Ising model on the strained honeycomb lattice, with J₁, J₂, J₃, W₁, W₂ and h

The infinite strained honeycomb lattice has sites (0,0), (0,2), repeated with periods (1,3) and (−1,3), with metric R² = 4x² + y². Each site has a spin σ = ±1, and H = Σ J σᵢσⱼ + Σ W σᵢσⱼσₖ − Σ h σᵢ, counting each pair once, with couplings labelled by symmetry class. W₁ acts on every image of the triangle (1,−1), (0,0), (0,2) (2 per site). W₂ acts on every image of the triangle (1,−1), (0,0), (2,0) (1 per site).

class | R² | example | pairs per site
1 | 4 | (0,0) to (0,2) | 1/2
2 | 5 | (1,−1) to (0,0) | 1
3 | 13 | (0,0) to (1,3) | 2

Bound the ground-state energy per site, E₀, for (J₁, J₂, J₃, W₁, W₂, h) = (3, 2, 1, −1, 1, 1), (8, 5, 1, 2, 1, 35) and (8, −6, 1, 3, −1, 17).

With spatial averages M = ⟨σ⟩, C = ⟨σᵢσⱼ⟩ and T = ⟨σᵢσⱼσₖ⟩, the energy per site is E = (1/2)J₁C₁ + J₂C₂ + 2J₃C₃ + 2W₁T₁ + W₂T₂ − hM. An inequality that holds in every state of a small cluster can be averaged over all the cluster's symmetry images. That makes it a linear constraint on these moments in any configuration, periodic or not. Below, a, b, c, … are the values on a cluster's sites, in order, and brackets give the classes of their pairs. Each step adds a constraint that the last optimum violates, and minimizes E again. The steps were picked from a wider search, with the final certificate known.

For (3, 2, 1, −1, 1, 1), E = −M + (3/2)C₁ + 2C₂ + 2C₃ − 2T₁ + T₂. Term by term, E ≥ −19/2 at the moments (M, C₁, C₂, C₃, T₁, T₂) = (1, −1, −1, −1, 1, −1).
On the pair a (1,−1), b (0,0) [in class 2], L₁ = ⟨(1−a)(1−b)⟩ = 1 − 2M + C₂ ≥ 0. It was −2 at the last optimum; now linear programming gives E ≥ −17/2 at (0, −1, −1, −1, 1, −1).
On the triangle a (1,−1), b (0,0), c (0,2) [bc in class 1; ab in 2; ac in 3], ⟨(a+b+c)²⟩ = 3 + 2C₁ + 2C₂ + 2C₃ ≥ 1, as the sum is odd, so L₂ = 1 + C₁ + C₂ + C₃ ≥ 0. It was −2; now E ≥ −11/2 at (1, −1, 1, −1, 1, −1).
On (1,−1), (0,0), (0,2) [bc in 1; ab in 2; ac in 3; abc in T₁], L₃ = ⟨(1−a)(1−b)(1−c)⟩ = 1 − 3M + C₁ + C₂ + C₃ − T₁ ≥ 0. It was −4; now E ≥ −31/6 at (−1/3, 1, −1, −1, 1, −1).
On the sites of L₁, L₄ = ⟨(1+a)(1+b)⟩ = 1 + 2M + C₂ ≥ 0. It was −2/3; now E ≥ −29/6 at (−1/3, 1/3, −1/3, −1, 1, −1).
On the sites of L₃, L₅ = ⟨(1+a)(1−b)(1+c)⟩ = 1 + M − C₁ − C₂ + C₃ − T₁ ≥ 0. It was −4/3; now E ≥ −9/2 at (−1/3, −1/3, −1/3, −1/3, 1, −1).
On (1,−1), (0,0), (2,0), add these lines, whose means follow the arrows:
  b + c → 2M
  ab + ac → 2C₂
  2abc → 2T₂
Over 2³ states the least sum is −2, so L₆ = 1 + M + C₂ + T₂ ≥ 0. It was −2/3; now E ≥ −25/6 at (−1/3, −1, 1/3, −1/3, 1, −1).
On (0,0), (0,2) [in class 1], L₇ = ⟨(1+a)(1+b)⟩ = 1 + 2M + C₁ ≥ 0. It was −2/3; now E ≥ −23/6 at (−1/3, −1/3, −1/3, −1/3, 1, −1/3).
The certificate is E + 23/6 = (1/3)L₂ + (7/6)L₃ + (1/2)L₅ + L₆ + (1/2)L₇ + (1/3)(1 − T₁), in which no term is negative. From above, a search of periodic cells suggests σ = +1 only where y ≡ 0, 5 mod 9 (6-site cell). Per cell 2 of 3, 4 of 6 and 8 of 12 pairs are antiparallel, which matches the optimum, so E₀ = −23/6.
Relative to the ordering energy (a uniformly random configuration’s energy minus this one’s), 23/6, the gap went 148%, 122%, 43%, 35%, 26%, 17%, 8.7%, 0, and dropping one constraint reopens it to 43% (L₃), 17% (L₅), 17% (L₆) or 8.7% (L₇). Dropping just L₂ costs nothing. The simpler choice of σ = −1 only where x ≡ 0 mod 2 (4-site cell) has moments (0, 1, −1, −1, 0, 0), so the certificate's nonzero terms are L₇ = 2 and 1 − T₁ = 1, and it lies (1/2)·2 + (1/3)·1 = 4/3 above the lower bound.

For (8, 5, 1, 2, 1, 35), E = −35M + 4C₁ + 5C₂ + 2C₃ + 4T₁ + T₂. With L₁ to L₇, E ≥ −37 at (1, −1, 1, 1, −1, −1).
On the sites of L₇, L₈ = ⟨(1−a)(1−b)⟩ = 1 − 2M + C₁ ≥ 0. It was −2; now E ≥ −33 at (1, 1, 1, −1, −1, −1).
On (0,0), (1,3) [in class 3], L₉ = ⟨(1−a)(1−b)⟩ = 1 − 2M + C₃ ≥ 0. It was −2; now E ≥ −29 at (1, 1, 1, 1, −1, −1).
On the sites of L₃, L₁₀ = ⟨(1+a)(1−b)(1−c)⟩ = 1 − M + C₁ − C₂ − C₃ + T₁ ≥ 0. It was −2; now E ≥ −21 at (1, 1, 1, 1, 1, −1).
On the sites of L₆, add:
  −(b + c) → −2M
  −(ab + ac) → −2C₂
  2abc → 2T₂
Over 2³ states the least sum is −2, so L₁₁ = 1 − M − C₂ + T₂ ≥ 0. It was −2; now E ≥ −61/3 at (1/3, −1/3, −1/3, −1/3, −1, −1).
On a (−1,−1), b (1,−1), c (0,0), d (0,2), add:
  ad + bd → 2C₃
  acd + bcd → 2T₁
  2abc → 2T₂
Over 2⁴ states the least sum is −2, so L₁₂ = 1 + C₃ + T₁ + T₂ ≥ 0. It was −4/3; now E ≥ −20 at (1/2, 0, 0, 0, −1/2, −1/2).
The certificate is E + 20 = (19/2)L₁ + (1/4)L₈ + (11/2)L₉ + (15/4)L₁₀ + (3/4)L₁₁ + (1/4)L₁₂. Take σ = −1 only at (0,0), (2,2), with periods (2,6), (−2,6) (8-site cell). Per cell 2 of 4, 4 of 8 and 8 of 16 pairs are antiparallel, which matches the optimum, so E₀ = −20.
Relative to the ordering energy, 20, the gap went 85%, 65%, 45%, 5.0%, 1.7%, 0, and dropping one constraint reopens it to 95% (L₁), 55% (L₉), 35% (L₁₀), 5.0% (L₁₁) or 1.7% (L₁₂). Dropping just L₈ costs nothing. For general couplings the multipliers are (2J₂ + 2W₁ + W₂ + h − J₁ − 4J₃)/4 on L₁, (5J₁ + 2J₂ + 4J₃ − 10W₁ + 3W₂ − h)/8 on L₈, (4J₃ + 2W₁ + h − J₁ − 2J₂ − 3W₂)/4 on L₉, (10W₁ + h − J₁ − 2J₂ − 4J₃ − 3W₂)/8 on L₁₀, (5W₂ + h − J₁ − 2J₂ − 4J₃ − 6W₁)/8 on L₁₁ and (J₁ + 2J₂ + 4J₃ + 6W₁ + 3W₂ − h)/8 on L₁₂. Varying J₂ alone, the proof holds for 4 ≤ J₂ ≤ 8. Below 4 the structure is beaten by σ = +1 everywhere, with moments (1, 1, 1, 1, 1, 1). Above 8 it is beaten by σ = −1 only where y ≡ 0, 5 mod 9 (6-site cell), with moments (1/3, −1/3, −1/3, −1/3, −1, 1/3).

For (8, −6, 1, 3, −1, 17), E = −17M + 4C₁ − 6C₂ + 2C₃ + 6T₁ − T₂. With L₁ to L₁₂, E ≥ −46/3 at (1/3, 1, 1, −1/3, −1, 1).
On the sites of L₃, L₁₃ = ⟨(1−a)(1+b)(1−c)⟩ = 1 − M − C₁ − C₂ + C₃ + T₁ ≥ 0. It was −8/3; now E ≥ −13 at (0, −1, 1, −1, 0, 1).
On the sites of L₆, add:
  b + c → 2M
  −(ab + ac) → −2C₂
  −2abc → −2T₂
Over 2³ states the least sum is −2, so L₁₄ = 1 + M − C₂ − T₂ ≥ 0. It was −1; now E ≥ −64/5 at (1/5, −3/5, 1/5, −3/5, −3/5, 1).
On a (1,−1), b (0,0), c (2,0), d (0,2), e (2,2), add:
  2a − (d + e) → 0
  bd + ce → 2C₁
  ad + ae → 2C₃
  2de − 2bc → 0, in a further class 4, with R² = 16
  abd + ace → 2T₁
  −2abc → −2T₂
Over 2⁵ states the least sum is −4, so L₁₅ = 2 + C₁ + C₃ + T₁ − T₂ ≥ 0. It was −4/5; now E ≥ −38/3 at (1/3, −1/3, 1/3, −1/3, −1/3, 1).
The certificate is E + 38/3 = (17/3)L₈ + 2L₁₀ + (23/6)L₁₃ + (1/6)L₁₄ + (1/6)L₁₅ + (2/3)(1 − T₂). Take σ = −1 only at (−1,−1), (3,−1), (0,0), (2,0), with periods (0,6), (6,0) (12-site cell). Per cell 4 of 6, 4 of 12 and 16 of 24 pairs are antiparallel, which matches the optimum, so E₀ = −38/3.
Relative to the ordering energy, 38/3, the gap went 21%, 2.6%, 1.1%, 0, and dropping one constraint reopens it to 37% (L₁₀), 16% (L₁₃), 1.1% (L₁₄) or 1.1% (L₁₅). Dropping just L₈ costs nothing. As C₁ = −1/3 + (1/3)L₈ − (1/3)L₁₃ + (1/3)L₁₄ + (1/3)L₁₅ − (2/3)(1 − T₂), any configuration within ε of E₀ has −1/3 − ε ≤ C₁ ≤ −1/3 + 2ε.

The searches whose results were kept took 0.6 s.